Local energies for the spin-1/2 XXZ model on a graph of five sites and six bonds

The bonds ⟨ij⟩ are 1–2, 1–3, 2–3, 2–4, 3–4, 3–5. H = Σ J [Δ SᵢᶻSⱼᶻ − SᵢˣSⱼˣ − SᵢʸSⱼʸ], in the sector whose total Sᶻ is N below its maximum. Enclose the lowest eigenvalue E₀ for
  N = 2; J = 4; Δ = 1/2

Bounds are rounded outwards (lower ones down, upper ones up). Percentages come from the rounded numbers as printed.

No off-diagonal element is positive, so by Perron–Frobenius some ground state is nonnegative and has every symmetry. Up to the site permutation (1 4), the amplitudes (with their weights) are ψ₁ on ↓↓↑↑↑ (2), ψ₂ on ↓↑↓↑↑ (2), ψ₃ on ↓↑↑↓↑ (1), ψ₄ on ↓↑↑↑↓ (2), ψ₅ on ↑↓↓↑↑ (1), ψ₆ on ↑↓↑↑↓ (1), ψ₇ on ↑↑↓↑↓ (1). The weight w counts the configurations that share an amplitude. H is symmetric for the squared norm Σ wψ², and ⟨H⟩ = Σ wψ(Hψ)/Σ wψ². On the amplitudes, H acts as
  (Hψ)₁ = −2ψ₂ − 2ψ₃ − 2ψ₅
  (Hψ)₂ = −2ψ₁ − ψ₂ − 2ψ₃ − 2ψ₄ − 2ψ₅
  (Hψ)₃ = −4ψ₁ − 4ψ₂ − ψ₃
  (Hψ)₄ = −2ψ₂ − 2ψ₆ − 2ψ₇
  (Hψ)₅ = −4ψ₁ − 4ψ₂ − 2ψ₅ − 2ψ₆
  (Hψ)₆ = −4ψ₄ − 2ψ₅ − ψ₆ − 2ψ₇
  (Hψ)₇ = −4ψ₄ − 2ψ₆
The row sums are −6, −9, −9, −6, −12, −9, −6, so E₀ ≥ −12 (Gershgorin).

For any positive ψ, the lowest level is a weighted average of the entry-by-entry ratios Hψ/ψ, as the overlap of ψ with that nonnegative ground state shows. So the least ratio is a lower bound (Barta), while ⟨H⟩ is an upper bound. ψ = (3, 4, 4, 2, 5, 3, 2) gives Hψ = (−26, −32, −32, −18, −44, −25, −14), with ratios of about −8.67, −8, −8, −9, −8.8, −8.33, −7. The least gives E₀ ≥ −9, and ⟨H⟩ = (−156 − 256 − 128 − 72 − 220 − 75 − 28)/(18 + 32 + 16 + 8 + 25 + 9 + 4) = −935/112 ≤ −8.3482.

ψ = (9, 11, 11, 6, 15, 9, 5) gives Hψ = (−74, −93, −91, −50, −128, −73, −42), with ratios of about −8.22, −8.45, −8.27, −8.33, −8.53, −8.11, −8.4. The least gives E₀ ≥ −128/15 ≥ −8.5334, and ⟨H⟩ = (−1332 − 2046 − 1001 − 600 − 1920 − 657 − 210)/(162 + 242 + 121 + 72 + 225 + 81 + 25) = −3883/464 ≤ −8.3685.

ψ = (45, 56, 55, 30, 77, 44, 25) gives Hψ = (−376, −470, −459, −250, −646, −368, −208), with ratios of about −8.36, −8.39, −8.35, −8.33, −8.39, −8.36, −8.32. The least gives E₀ ≥ −235/28 ≥ −8.3929, and ⟨H⟩ = (−33840 − 52640 − 25245 − 15000 − 49742 − 16192 − 5200)/(4050 + 6272 + 3025 + 1800 + 5929 + 1936 + 625) ≤ −8.3707.

Hence −8.3929 ≤ E₀ ≤ −8.3707, a gap of 0.35% of the trial energy's depth below the best unsymmetrized configuration (at −2). Numerically (uncertified) E₀ ≈ −8.3708, so the lower bound has over 99% of the slack.